Closed-form bounds for a benzenoid C₃₄H₂₀ hydrocarbon of eight rings in the Hubbard model

The molecule is C₃₄H₂₀, with the SMILES c1ccc2c(c1)ccc1cc3cc4ccc5c(ccc6ccc7ccccc7c65)c4cc3cc12. Its 34 carbons, numbered in that order, have one π orbital each, and the 41 bonds are 1–2–3–4–5–6, 7–8–…–29, 30–31–32–33–34, 1–6, 4–34, 5–7, 9–34, 11–32, 13–30, 16–29, 17–30, 20–29 and 23–28. The Hamiltonian is H = −t Σ hᵢⱼ + U Σ nᵢ↑nᵢ↓, where hᵢⱼ = Σσ (c†ᵢσ cⱼσ + h.c.) hops along a bond. Here t = 1 and U = 8, so energies are in units of t.

We bracket E₀, the lowest energy of this finite lattice model with 34 π electrons, from the bond graph and its spectrum. Working figures are rounded, while bounds come from interval arithmetic.

Bounds are rounded outwards (lower ones down, upper ones up), and working figures to the nearest. Gaps and percentages come from the printed bounds.

The graph is bipartite, with the 17 atoms 1, 3, 5, 8, 10, 12, 14, 16, 18, 20, 22, 24, 26, 28, 30, 32 and 34 on one sublattice and 17 on the other, so by Lieb's theorem the ground state has spin 0. Its adjacency matrix A has no zero eigenvalues, and the eigenvalues are ±x, where y = x² solves y¹⁷ − 41y¹⁶ + 758y¹⁵ − … − 1681 = 0. So x = 2.56901, 2.46772, 2.28845, 2.05043, 1.83466, 1.64033, 1.52985, 1.45317, 1.36597, 1.27658, 1.17724, 1.05992, 0.93702, 0.76606, 0.64381, 0.59962 and 0.34167. Dropping the repulsion gives E₀ ≥ −2Σx ≥ −48.004.

At half filling the repulsion equals 4Σ(nᵢ − 1)². Give each atom all of its repulsion and half of each hop. Its d neighbours act as one orbital with hopping √d/2, so that star's lowest energy is 2 − √(4 + d). With 20 of degree 2 and 14 of degree 3, E₀ ≥ −20×0.4495 − 14×0.6458 = −18.0312.

Langer and Mattis's bound splits H − 68 by spin, into two copies of Tσ + 2Σsᵢ(nᵢσ − ½), where Tσ is one spin's hopping and sᵢ = 2nᵢ,−σ − 1 = ±1 is conserved. With s the diagonal matrix of those signs, each is at least −½tr√(A² + 4 − 2(As + sA)). Changing sign on one sublattice reverses only the last term, so by concavity it can be dropped:
E₀ ≥ 68 − tr√(A² + 4) ≈ 68 − 2(3.2557 + 3.1764 + 3.0392 + 2.8643 + 2.7140 + 2.5866 + 2.5180 + 2.4722 + 2.4220 + 2.3727 + 2.3208 + 2.2635 + 2.2086 + 2.1417 + 2.1011 + 2.0880 + 2.0290) = −17.1476, and the certified bound is E₀ ≥ −17.148.

Counting closed walks avoids the eigenvalues. From tr A² = 82, Jensen's inequality gives E₀ ≥ 68 − 34√(41/17 + 4) ≥ −18.093. The graph has 41 bonds, 62 two-bond paths, 94 three-bond paths, 14 three-armed stars and eight 6-cycles, so tr A⁴ = 2×41 + 4×62 = 330 and tr A⁶ = 2×41 + 12×62 + 6×94 + 12×14 + 12×8 = 1654. The Gauss rule with these moments of y = x² has nodes at the roots of 562y² − 3647y + 3341, 1.104 and 5.385, with weights 23.614 and 10.386. It can only overestimate √(y + 4), whose fourth derivative is negative, so E₀ ≥ −17.167, which recovers 98% of the 0.945 that Jensen lost.

For upper bounds, let the two spins fill the negative levels of −A with opposite staggered potentials ±Δ. At Δ = 3.7, with ω = √(x² + Δ²), each eigenvalue ±x contributes −x²/ω to the hopping energy and Δ/ω to the total staggered moment.

x | eigenvalues | ω | x²/ω | Δ/ω
2.56901 | 2 | 4.50442 | 1.46519 | 0.82142
2.46772 | 2 | 4.44743 | 1.36925 | 0.83194
2.28845 | 2 | 4.35052 | 1.20376 | 0.85047
2.05043 | 2 | 4.23016 | 0.99388 | 0.87467
1.83466 | 2 | 4.12989 | 0.81503 | 0.89591
1.64033 | 2 | 4.04731 | 0.66481 | 0.91419
1.52985 | 2 | 4.00380 | 0.58455 | 0.92412
1.45317 | 2 | 3.97514 | 0.53123 | 0.93078
1.36597 | 2 | 3.94409 | 0.47308 | 0.93811
1.27658 | 2 | 3.91403 | 0.41636 | 0.94532
1.17724 | 2 | 3.88277 | 0.35693 | 0.95293
1.05992 | 2 | 3.84882 | 0.29189 | 0.96133
0.93702 | 2 | 3.81681 | 0.23004 | 0.96940
0.76606 | 2 | 3.77847 | 0.15531 | 0.97923
0.64381 | 2 | 3.75559 | 0.11037 | 0.98520
0.59962 | 2 | 3.74827 | 0.09592 | 0.98712
0.34167 | 2 | 3.71574 | 0.03142 | 0.99576

The hopping energy is −19.57804, and the moment per atom is m = 0.926935. Each atom's double occupancy is (1 − mᵢ²)/4, and uneven moments only lower the total, so this spin-density wave's repulsion is at most 68(1 − m²) ≈ 9.57382, and E₀ ≤ −10.004. A self-consistent unrestricted determinant reaches −10.017, with |n↑ − n↓| = 0.94 (1, 2, 3, 6, 7, 8, 10, 12, 14, 15, 18, 19, 21, 22, 24, 25, 26, 27, 31, 33) and 0.91 (4, 5, 9, 11, 13, 16, 17, 20, 23, 28, 29, 30, 32, 34) on the atoms in brackets.

A product of singlets puts the six-electron ground state on the hexagons {1, 2, 3, 4, 5, 6}, {9, 10, 11, 32, 33, 34}, {16, 17, 18, 19, 20, 29} and {23, 24, 25, 26, 27, 28} (at most −2.0481 each) and the two-electron one on 7–8, 12–13, 14–15, 21–22 and 30–31 (4 − √20 = −0.47214 each). The other 12 bonds average to zero, so E₀ ≤ −10.553.

With the product of singlets, −17.148 ≤ E₀ ≤ −10.553, a gap of 62% of that state's binding energy from separate atoms. Redoing the closed-form constructions at other U, with Δ retuned (to 0, the free determinant, for U ≤ 2), gives:

U | E₀ ≥ | ≤ spin-density wave | ≤ product of singlets | gap to the best of these
0.5 | −44.002 | −43.753 | −37.928 | 0.57%
1 | −40.472 | −39.503 | −34.212 | 2.5%
2 | −34.612 | −31.003 | −27.817 | 12%
4 | −26.318 | −18.767 | −18.816 | 40%
16 | −9.689 | −5.092 | −5.472 | 77%